Lattice gas on the square-octagon lattice, with V₁, V₂, V₃ and V₄

The infinite square-octagon lattice consists of the integer points (x, y) with exactly one coordinate divisible by 3, with metric R² = x² + y². Each site has an occupation n = 0 or 1, and H = Σ V nᵢnⱼ, counting each pair once, with couplings labelled by symmetry class.

class | R² | example | pairs per site
1 | 1 | (1,0) to (2,0) | 1/2
2 | 2 | (1,0) to (0,1) | 1
3 | 4 | (−1,0) to (1,0) | 1/2
4 | 5 | (2,0) to (0,1) | 2

Bound the least energy per site E₀ at each density θ from 0 to 1/2, for (V₁, V₂, V₃, V₄) = (10, 5, 4, 1), (20, 3, 10, 7), (2, 1, 1, 1) and (20, 8, 1, 3).

With spatial averages θ = ⟨n⟩ and P = ⟨nᵢnⱼ⟩, the energy per site is E = (1/2)V₁P₁ + V₂P₂ + (1/2)V₃P₃ + 2V₄P₄. An inequality that holds in every state of a small cluster can be averaged over all the cluster's symmetry images. That makes it a linear constraint on these moments in any configuration, periodic or not. Below, a, b, c, … are the values on a cluster's sites, in order, and brackets give the classes of their pairs. Coexisting domains of two structures attain the chord between their points (θ, E). Kanamori's method proves a chord to be E₀ by writing E minus the chord as a sum of nonnegative terms.

For (10, 5, 4, 1), E = 5P₁ + 5P₂ + 2P₃ + 2P₄. A search of periodic cells suggests these structures, with moments (θ, P₁, P₂, P₃, P₄):
I: the empty lattice; (0, 0, 0, 0, 0); E = 0
II: particles only where y ≡ 1 mod 3 (4-site cell); (1/4, 0, 0, 0, 0); E = 0
III: particles only where 2x + 3y ≡ 0, 4 mod 6 (8-site cell); (3/8, 0, 0, 1/4, 1/8); E = 3/4
IV: particles only where x − y ≡ 2 mod 3 (4-site cell); (1/2, 0, 1/4, 0, 1/4); E = 7/4

Chord I–II is exact, as E = 5P₁ + 5P₂ + 2P₃ + 2P₄ ≥ 0.
On the square a (0,−1), b (−1,0), c (1,0), d (0,1) [ab, ac, bd, cd in class 2; ad, bc in 3], the integer N = a+b+c+d has ⟨N⟩ = 4θ and ⟨N²⟩ = 4θ + 8P₂ + 4P₃, so (N−1)(N−2) ≥ 0 gives L₁ = 1 − 4θ + 4P₂ + 2P₃ ≥ 0.
On the 4-site cluster a (0,−1), b (1,0), c (2,0), d (0,1) [bc in 1; ab, bd in 2; ad in 3; ac, cd in 4], N = a+b+c+d has ⟨N⟩ = 4θ and ⟨N²⟩ = 4θ + 2P₁ + 4P₂ + 2P₃ + 4P₄, so (N−1)(N−2) ≥ 0 gives L₂ = 1 − 4θ + P₁ + 2P₂ + P₃ + 2P₄ ≥ 0.
Chord II–III is exact, as E − (6θ − 3/2) = (1/2)L₁ + L₂ + 4P₁ + P₂ ≥ 0.
On (1,0), (2,0), (0,1) [ab in 1; ac in 2; bc in 4], (a+b+c−1)(a+b+c−2) ≥ 0 gives L₃ = 1 − 3θ + P₁ + P₂ + P₄ ≥ 0.
Chord III–IV is exact, as E − (8θ − 9/4) = (3/4)L₁ + (1/2)L₂ + L₃ + (7/2)P₁ ≥ 0.

So at chemical potential μ the ground state has θ = 1/4 for 0 < μ < 6 and θ = 3/8 for 6 < μ < 8. A linear program at fixed θ also bounds E₀, starting from the range that the one-site moment leaves each term alone (Fréchet's inequalities). The table gives its bound at the θ of II, III and IV as larger clusters are admitted, and the worst gap there, relative to the 7/4 by which IV beats a random arrangement with the same θ, which has E = 7/2.

θ | 1/4 | 3/8 | 1/2 | gap
each term alone (Fréchet) | 0 | 0 | 0 | 100%
plus L on ≤ 3 sites | 0 | 1/4 | 1 | 43%
plus L on ≤ 4 sites | 0 | 3/4 | 7/4 | 0

For (20, 3, 10, 7), E = 10P₁ + 3P₂ + 5P₃ + 14P₄. The candidates are:
I: θ = 0, E = 0
II: θ = 1/4, E = 0
V: particles only where x − y ≡ 1, 5 mod 9 (12-site cell); (1/3, 0, 1/6, 0, 0); E = 1/2
VI: particles only at (−1,−3), (1,−3), (5,−3), (−3,−2), (3,−1), (−1,0), (1,0), (4,0), (0,1), (−3,2), (3,2), (−2,3), (2,3), (−3,4), (3,4), (0,5), with periods (9,0), (0,9) (36-site cell); (4/9, 0, 5/18, 2/9, 1/18); E = 49/18
VII: particles only where x + y ≡ 0 mod 2 (8-site cell); (1/2, 0, 1/2, 1/2, 0); E = 4

Chord I–II is exact, as E = 10P₁ + 3P₂ + 5P₃ + 14P₄ ≥ 0.
Chord II–V is exact, as E − (6θ − 3/2) = (3/2)L₂ + (17/2)P₁ + (7/2)P₃ + 11P₄ ≥ 0.
On (−1,0), (1,0), (0,2) [ab in 3; ac, bc in 4], (a+b+c−1)(a+b+c−2) ≥ 0 gives L₄ = 1 − 3θ + P₃ + 2P₄ ≥ 0.
On a (1,0), b (2,0), c (0,1), d (3,1), e (0,2), f (3,2), add these lines, whose means follow the arrows:
  −(a + b + c + d) → −4θ
  ab + ce + df → 3P₁
  ac + bd → 2P₂
  ad + ae + bc + bf → 4P₄
  cd − ef → 0, in a further class 6′, with R² = 9
Over 2⁶ states the least sum is −1, so L₅ = 1 − 4θ + 3P₁ + 2P₂ + 4P₄ ≥ 0.
On a (0,−1), b (−2,0), c (−1,0), d (1,0), e (2,0), f (0,1), add:
  −2(b + c + d + e) − 3(a + f) → −14θ
  2(bc + de) → 4P₁
  ac + ad + cf + df → 4P₂
  2af + cd → 3P₃
  2(ab + ae + bf + ef) → 8P₄
Over 2⁶ states the least sum is −4, so L₆ = 4 − 14θ + 4P₁ + 4P₂ + 3P₃ + 8P₄ ≥ 0.
Chord V–VI is exact, as E − (20θ − 37/6) = 4L₄ + (5/6)L₅ + (1/3)L₆ + (37/6)P₁ ≥ 0.
Chord VI–VII is exact, as E − (23θ − 15/2) = 2L₃ + 5L₄ + (1/2)L₅ + (13/2)P₁ ≥ 0.
So θ = 1/4 for 0 < μ < 6, θ = 1/3 for 6 < μ < 20 and θ = 4/9 for 20 < μ < 23. At θ = 1/2 the linear program's bound, with Fréchet's inequalities always kept, drops from 4 to 23/6 without L₃ and 19/6 without L₄. No other single L matters there.

For (2, 1, 1, 1), E = P₁ + P₂ + (1/2)P₃ + 2P₄. The candidates are:
I: θ = 0, E = 0
II: θ = 1/4, E = 0
V: θ = 1/3, E = 1/6
VI: θ = 4/9, E = 1/2
IV: θ = 1/2, E = 3/4

Chord I–II is exact, as E = P₁ + P₂ + (1/2)P₃ + 2P₄ ≥ 0.
Chord II–V is exact, as E − (2θ − 1/2) = (1/2)L₂ + (1/2)P₁ + P₄ ≥ 0.
On a (1,0), b (2,0), c (0,1), d (3,1), e (0,2), f (3,2), g (1,3), k (2,3), add:
  −(a + b + c + d + e + f + g + k) → −8θ
  ab + ce + df + gk → 4P₁
  ac + bd + eg + fk → 4P₂
  ad + ae + bc + bf + cg + dk + ek + fg → 8P₄
Over 2⁸ states the least sum is −2, so L₇ = 1 − 4θ + 2P₁ + 2P₂ + 4P₄ ≥ 0.
Chord V–VI is exact, as E − (3θ − 5/6) = (1/6)L₆ + (1/6)L₇ ≥ 0.
Chord VI–IV is exact, as E − ((9/2)θ − 3/2) = L₃ + (1/2)L₄ ≥ 0.
So θ = 1/4 for 0 < μ < 2, θ = 1/3 for 2 < μ < 3 and θ = 4/9 for 3 < μ < 9/2.

For (20, 8, 1, 3), E = 10P₁ + 8P₂ + (1/2)P₃ + 6P₄. The candidates are:
I: θ = 0, E = 0
II: θ = 1/4, E = 0
III: θ = 3/8, E = 7/8
VIII: particles only where 3x + y ≡ 0, 1, 5 mod 6 (8-site cell); (1/2, 0, 0, 1/2, 1/2); E = 13/4

Chord I–II is exact, as E = 10P₁ + 8P₂ + (1/2)P₃ + 6P₄ ≥ 0.
Chord II–III is exact, as E − (7θ − 7/4) = (1/4)L₁ + (3/2)L₇ + 7P₁ + 4P₂ ≥ 0.
Chord III–VIII is exact, as E − (19θ − 25/4) = (1/4)L₁ + 6L₃ + 4P₁ + P₂ ≥ 0.
So θ = 1/4 for 0 < μ < 7 and θ = 3/8 for 7 < μ < 19. At θ = 1/2 the linear program's bound drops from 13/4 to 3 without L₁ and 7/4 without L₃. No other single L matters there.

The searches whose results were kept took 0.3 s, with candidate clusters and inequalities already listed.